Charge transfer with three strictly correlated electrons on 10 sites of a square lattice

A finite lattice model has three electrons, at most one per site. The sites are A (2,0), B (3,0), C (1,1), D (2,1), E (0,2), F (1,2), G (2,2), H (3,2), J (1,3), K (2,3):

      A B
    C D
  E F G H
    J K

The Coulomb pair energy 36/r is rounded to w = 36, 25, 18, 16, 13, 12, 11, 10 at squared distances r² = 1, 2, 4, 5, 8, 9, 10, 13. For 0 ≤ x ≤ 0.8 the mean occupations are ρ = A 0.85 − x, B 0.15, C 0.2, D 0.3, E 0.1, F 0.25, G 0.8 − x, H 0.1 + x, J x, K 0.25. A plan is a mixture of configurations (lists of occupied sites) with these means, and V(x) is the least mean repulsion of any plan.

The pair energies are
   B  C  D  E  F  G  H  J  K
A 36 25 36 13 16 18 16 11 12
B    16 25 10 13 16 18 10 11
C       36 25 36 25 16 18 16
D          16 25 36 25 16 18
E             36 18 12 25 16
F                36 18 36 25
G                   36 25 36
H                      16 25
J                         36

Lower bounds. For a potential u on the sites, let c be the least of repulsion minus summed u over the 120 configurations. Averaging over a plan gives V(x) ≥ c + Σ u_i ρ_i(x), a line of slope u_H + u_J − u_A − u_G. Each u below is optimal at the stated x, and a configuration that attains c is in brackets.
1. At x = 0, u = (23, 10, 19, 41, 0, 21, 41, 21, 5, 17) has c = 68 − 83 = −15 (ACG) and Σuρ = 81.55 − 38x, so V ≥ 66.55 − 38x.
2. At x = 0.8, u = (0, 1, 7, 14, 10, 27, 27, 20, 35, 33) has c = 43 − 55 = −12 (AHJ) and Σuρ = 45.35 + 28x, so V ≥ 33.35 + 28x.
3. Lines 1 and 2 cross at x ≈ 0.50, where u = (3, 0, 14, 21, 7, 25, 36, 21, 14, 21) has c = 50 − 49 = 1 (AFH) and Σuρ = 54.75 − 4x, so V ≥ 55.75 − 4x.
4. Lines 1 and 3 cross at x ≈ 0.32, where u = (13, 2, 20, 31, 0, 17, 33, 18, 6, 17) has c = 68 − 66 = 2 (ACG) and Σuρ = 61.35 − 22x, so V ≥ 63.35 − 22x.
5. Lines 2 and 3 cross at x = 0.7, where u = (2, 0, 9, 16, 12, 27, 29, 19, 20, 20) has c = 50 − 48 = 2 (AFH) and Σuρ = 46.35 + 8x, so V ≥ 48.35 + 8x.
6. Lines 1 and 4 cross at x = 0.2, where u = (15, 4, 19, 33, 0, 17, 34, 18, 5, 17) has c = 68 − 68 = 0 (ACG) and Σuρ = 64.55 − 26x, so V ≥ 64.55 − 26x.
7. Lines 3 and 4 cross at x ≈ 0.42, where u = (6, 3, 13, 24, 0, 18, 33, 18, 7, 18) has c = 50 − 42 = 8 (AFH) and Σuρ = 52.55 − 14x, so V ≥ 60.55 − 14x.
8. Lines 3 and 5 cross at x ≈ 0.62, where u = (3, 0, 10, 17, 6, 21, 31, 20, 14, 21) has c = 50 − 44 = 6 (AFH) and Σuρ = 47.55, so V ≥ 53.55.
9. Lines 1 and 6 cross at x ≈ 0.17, where u = (21, 10, 19, 39, 0, 20, 40, 21, 5, 17) has c = 68 − 80 = −12 (ACG) and Σuρ = 78.2 − 35x, so V ≥ 66.2 − 35x.
10. Lines 3 and 7 cross at x = 0.48, where u = (3, 0, 14, 21, 1, 19, 30, 15, 8, 15) has c = 50 − 37 = 13 (AFH) and Σuρ = 45.75 − 10x, so V ≥ 58.75 − 10x.
11. Lines 1 and 9 cross at x ≈ 0.12, where u = (22, 10, 19, 40, 0, 21, 40, 20, 5, 17) has c = 68 − 81 = −13 (ACG) and Σuρ = 79.5 − 37x, so V ≥ 66.5 − 37x.
12. Lines 6 and 9 cross at x ≈ 0.18, where u = (18, 7, 19, 36, 0, 17, 37, 21, 5, 17) has c = 68 − 74 = −6 (ACG) and Σuρ = 71.15 − 29x, so V ≥ 65.15 − 29x.

Upper bounds. At both ends, and wherever the highest line changes, a plan attains it:
x = 0: 0.2 ACG + 0.15 AFG + 0.15 AGK + 0.15 BDG + 0.1 ADK + 0.1 AEG + 0.1 AFH + 0.05 ADG costs 0.2·68 + 0.15·70 + 0.15·66 + 0.15·77 + 0.1·66 + 0.1·49 + 0.1·50 + 0.05·90 = 66.55.
Lines 1 and 11, x = 0.05: 0.2 ACG + 0.15 AGK + 0.15 BDG + 0.1 ADK + 0.1 AEG + 0.1 AFG + 0.1 AFH + 0.05 AGJ + 0.05 DFH costs 0.2·68 + 0.15·66 + 0.15·77 + 0.1·66 + 0.1·49 + 0.1·70 + 0.1·50 + 0.05·54 + 0.05·68 = 64.65.
Lines 11 and 9, x = 0.3/2 = 0.15: 0.2 ACG + 0.15 AGJ + 0.15 AGK + 0.15 DFH + 0.1 AEG + 0.1 AFH + 0.1 BDK + 0.05 BDG costs 0.2·68 + 0.15·54 + 0.15·66 + 0.15·68 + 0.1·49 + 0.1·50 + 0.1·54 + 0.05·77 = 60.95.
Lines 9 and 12, x = 1.05/6 = 0.175: 0.175 ACG + 0.175 AGJ + 0.175 DFH + 0.125 AGK + 0.125 BDK + 0.1 AEG + 0.075 AFH + 0.025 AGH + 0.025 BCG costs 0.175·68 + 0.175·54 + 0.175·68 + 0.125·66 + 0.125·54 + 0.1·49 + 0.075·50 + 0.025·70 + 0.025·57 = 60.075.
Lines 12 and 6, x = 0.6/3 = 0.2: 0.2 AGJ + 0.15 ACG + 0.15 DFH + 0.1 AEG + 0.1 AFH + 0.1 AGK + 0.1 BDK + 0.05 BCG + 0.05 DHK costs 0.2·54 + 0.15·68 + 0.15·68 + 0.1·49 + 0.1·50 + 0.1·66 + 0.1·54 + 0.05·57 + 0.05·68 = 59.35.
Lines 6 and 4, x = 1.2/4 = 0.3: 0.3 AGJ + 0.2 AFH + 0.15 BCG + 0.15 DHK + 0.1 DEK + 0.05 ACG + 0.05 DFH costs 0.3·54 + 0.2·50 + 0.15·57 + 0.15·68 + 0.1·50 + 0.05·68 + 0.05·68 = 56.75.
Lines 4 and 7, x = 2.8/8 = 0.35: 0.3 AGJ + 0.2 AFH + 0.15 BCG + 0.1 DEK + 0.1 DHK + 0.05 CHK + 0.05 DFH + 0.05 DHJ costs 0.3·54 + 0.2·50 + 0.15·57 + 0.1·50 + 0.1·68 + 0.05·57 + 0.05·68 + 0.05·57 = 55.65.
Lines 7 and 10, x = 1.8/4 = 0.45: 0.2 AFH + 0.2 AGJ + 0.2 DHJ + 0.15 CHK + 0.05 BCG + 0.05 BEG + 0.05 BGJ + 0.05 DEK + 0.05 DFK costs 0.2·50 + 0.2·54 + 0.2·57 + 0.15·57 + 0.05·57 + 0.05·44 + 0.05·51 + 0.05·50 + 0.05·68 = 54.25.
Lines 10 and 3, x = 3/6 = 0.5: 0.2 AFH + 0.2 DHJ + 0.15 AGJ + 0.15 CHK + 0.1 BGJ + 0.05 BEG + 0.05 CHJ + 0.05 DEK + 0.05 DFK costs 0.2·50 + 0.2·57 + 0.15·54 + 0.15·57 + 0.1·51 + 0.05·44 + 0.05·50 + 0.05·50 + 0.05·68 = 53.75.
Lines 3 and 8, x = 2.2/4 = 0.55: 0.2 AFH + 0.2 DHJ + 0.15 BGJ + 0.1 AGJ + 0.1 CHJ + 0.1 CHK + 0.1 DEK + 0.05 FHK costs 0.2·50 + 0.2·57 + 0.15·51 + 0.1·54 + 0.1·50 + 0.1·57 + 0.1·50 + 0.05·68 = 53.55.
Lines 8 and 5, x = 5.2/8 = 0.65: 0.2 CHJ + 0.2 DHJ + 0.15 BGJ + 0.15 FHK + 0.1 AFH + 0.1 AHJ + 0.1 DEK costs 0.2·50 + 0.2·57 + 0.15·51 + 0.15·68 + 0.1·50 + 0.1·43 + 0.1·50 = 53.55.
Lines 5 and 2, x = 15/20 = 0.75: 0.3 DHJ + 0.2 CHJ + 0.15 FHK + 0.1 AHJ + 0.1 BFK + 0.1 EHJ + 0.05 BGJ costs 0.3·57 + 0.2·50 + 0.15·68 + 0.1·43 + 0.1·49 + 0.1·53 + 0.05·51 = 54.35.
x = 0.8: 0.25 DHJ + 0.2 CHJ + 0.15 FHK + 0.1 BHJ + 0.1 EHJ + 0.05 AHJ + 0.05 BFK + 0.05 DJK + 0.05 FHJ costs 0.25·57 + 0.2·50 + 0.15·68 + 0.1·44 + 0.1·53 + 0.05·43 + 0.05·49 + 0.05·70 + 0.05·70 = 55.75.
Mixing neighbouring plans attains it in between, so V is exact throughout. Its greatest sag below its end-to-end chord is 6.23, and relative to that the largest gap was 101% with 2 lines, 30% with 3, 16% with 4, 9.3% with 5 or 6, 4.3% with 7, 2.4% with 8, 1.9% with 9, 1.1% with 10 and 0.80% with 11.

At a kink two potentials are optimal, so their difference stops a combination of counts n from fluctuating:
x | slope | in every optimal plan
0.05 | −38 → −37 | n(ADGH) = 2
0.15 | −37 → −35 | n(H) − n(ADF) = −1
0.175 | −35 → −29 | n(CEHJK) = 1
0.2 | −29 → −26 | n(CEFJK) = 1
0.3 | −26 → −22 | n(CJ) − n(G) − 2n(ABD) = −2, and also n(ABD) = 1
0.35 | −22 → −14 | 8n(ACD) + n(EGH) = 9
0.45 | −14 → −10 | n(CEFJ) = 1
0.5 | −10 → −4 | n(ABCD) = 1
0.55 | −4 → 0 | 5n(G) + 4n(CDF) + n(EH) = 5, and also n(CDFG) = 1
0.65 | 0 → 8 | 7n(EFJ) + n(B) − n(G) = 7, and also n(EFJ) = 1
0.75 | 8 → 28 | 17n(J) + 15n(K) + 3n(BH) + 2n(F) = 20, and also n(BH) = 1
For any bias b between 8 and 28, V(x) − bx is least at x = 0.75.